The monomer–dimer gas on the edge-decorated cubic lattice with two types of bond

The infinite edge-decorated cubic lattice has sites A, B, C and D in each cell (r₁,r₂,r₃). With a bare letter meaning cell 0, the bonds of type 1 are the translates of A–C, A–C(0,0,−1), B–C and B–C(−1,0,0); those of type 2 are the translates of C–D and C–D(0,−1,0). Dimers cover bonds, no two sharing a site, with activity 3z on type 1 and z on type 2, where z = 1/4. Bound the pressure p = lim (ln Z)/N per site.

Bounds are rounded outwards (lower ones down, upper ones up), and the gaps between them come from the printed numbers.

By Heilmann–Lieb the matching polynomial's roots are real, with squares x ≤ 4×13 = 52, as a path continues along bonds of total weight at most 13. So p is the mean of g(x) = ½ ln(1 + (1/4)x), whose derivatives alternate in sign. By Godsil, ⟨xᵏ⟩ counts closed walks of length 2k on the tree of self-avoiding paths, each outward step weighted by its activity over z.

From A or B, the paths of 1, 2, … steps weigh 6, 66, 174, 1938, 5142, and the closed walks of 2, 4, … steps 6, 6² + 2×3×11 = 102, 6³ + 2×6×66 + 2×3×11² + 174 = 1908, then 37830 and 779100.
From C, the paths of 1, 2, … steps weigh 14, 38, 422, 1118, 12446, and the closed walks of 2, 4, … steps 14, 14² + 4×3×3 + 2×1 = 234, 14³ + 2×14×38 + 4×3×3² + 2×1² + 422 = 4340, then 85666 and 1759884.
From D, the paths of 1, 2, … steps weigh 2, 26, 74, 818, 2162, and the closed walks of 2, 4, … steps 2, 2² + 2×13 = 30, 2³ + 2×2×26 + 2×13² + 74 = 524, then 10006 and 201684.
With three rings of 8 bonds per cell, of total weight 6723, the mean first departs from that on the tree of all non-reversing paths at k = 8: 8762311737 − 16×6723/4 = 8762284845.

For k = 0, 1, …, the moments mₖ = ⟨xᵏ⟩ begin 1, 7, 117, 2170, 42833, 879942, 18582402, 400413300. The means of (52 − x)xᵏ begin 45, 247, 3914, 70007, 1347374, 27174582.

A Gauss, Radau or Lobatto rule replaces the spectrum by a few weighted nodes with the same moments up to order K, fixing none, one or both ends of x's range as nodes. The others are the roots of a polynomial that is orthogonal under the weight which vanishes at those ends. The rule integrates a Hermite interpolant of g, whose remainder has one sign, so rules with a node at 0 give lower bounds and the others upper bounds.
K = 1: Lobatto gives (45/52) g(0) + (7/52) g(52), so p ≥ 0.177.
   Gauss gives g(7), so p ≤ 0.506.
K = 2: Radau gives (68/117) g(0) + (49/117) g(117/7), so p ≥ 0.344.
   Radau gives 0.9675 g(247/45) + (68/2093) g(52) ≈ 0.418 + 0.043, so p ≤ 0.461.
K = 3: Lobatto gives 0.56563 g(0) + 0.43114 g(206/13) + (79/24440) g(52) ≈ 0 + 0.345 + 0.004, so p ≥ 0.349.
   Gauss, from the roots of 68x² − 1351x + 1501, gives 0.6676 g(1.181) + 0.33240 g(18.686) ≈ 0.0864 + 0.2884, so p ≤ 0.375.
K = 4: Radau, from the roots of 1501x² − 45941x + 302561, gives 0.5176 g(0) + 0.27476 g(9.592) + 0.20768 g(21.02) ≈ 0 + 0.168 + 0.190, so p ≥ 0.358.
   Radau, from the roots of 115121x² − 2183557x + 1972333, gives 0.6471 g(0.9509) + 0.3521 g(18.02) + 0.0007841 g(52) ≈ 0.0690 + 0.3003 + 0.0010, so p ≤ 0.371.
K = 5: Lobatto, from the roots of x² − 29.809x + 188.93, gives 0.5143 g(0) + 0.26373 g(9.141) + 0.22187 g(20.67) + 6.9410×10⁻⁵ g(52) ≈ 0 + 0.1568 + 0.2018 + 0.0001, so p ≥ 0.3587.
   Gauss, from the roots of 156591x³ − 5225843x² + 40168660x − 9559459, gives 0.5555 g(0.2458) + 0.27116 g(11.467) + 0.17332 g(21.659) ≈ 0.01656 + 0.18336 + 0.16107, so p ≤ 0.3610.

Gaps are relative to the last row's midpoint, p ≈ 0.360, and K = 9 is skipped.
K | p ≥ | p ≤ | gap/p
6 | 0.3594 | 0.3606 | 0.33%
7 | 0.35944 | 0.35966 | 0.061%
8 | 0.35950 | 0.35962 | 0.033%
10 | 0.359513 | 0.359525 | 0.0033%
These rules and 10 exact moments took 0.4 s. The Mayer series begins 7/8 − 117/64 + 1085/192 − 42833/2048 ≈ −16.22, with growing terms. At K = 8, knowing only x ≤ 104 gives p ≤ 0.35964, and having no ceiling p ≤ 0.35966, which multiply the gap by 1.2 and 1.3.

The covered share of the sites is ρ = ⟨zx/(1 + zx)⟩. Its derivatives in x alternate too, and the rules without the top node are Padé approximants. These are the first few.
ρ ≤ 7z/(1 + 7z) ≤ 0.6364
ρ ≥ 49z/(7 + 117z) ≥ 0.3379
ρ ≤ (476z + 1501z²)/(68 + 1351z + 1501z²) ≤ 0.4260
ρ ≥ (10507z + 145970z²)/(1501 + 45941z + 302561z²) ≥ 0.3683
ρ ≤ (1096137z + 18259754z² + 9559459z³)/(156591 + 5225843z + 40168660z² + 9559459z³) ≤ 0.3795
K = 10 gives 0.372212 ≤ ρ ≤ 0.372289. The Bethe approximation, which ignores rings, gives p ≈ 0.359514, and that is not excluded by the bounds.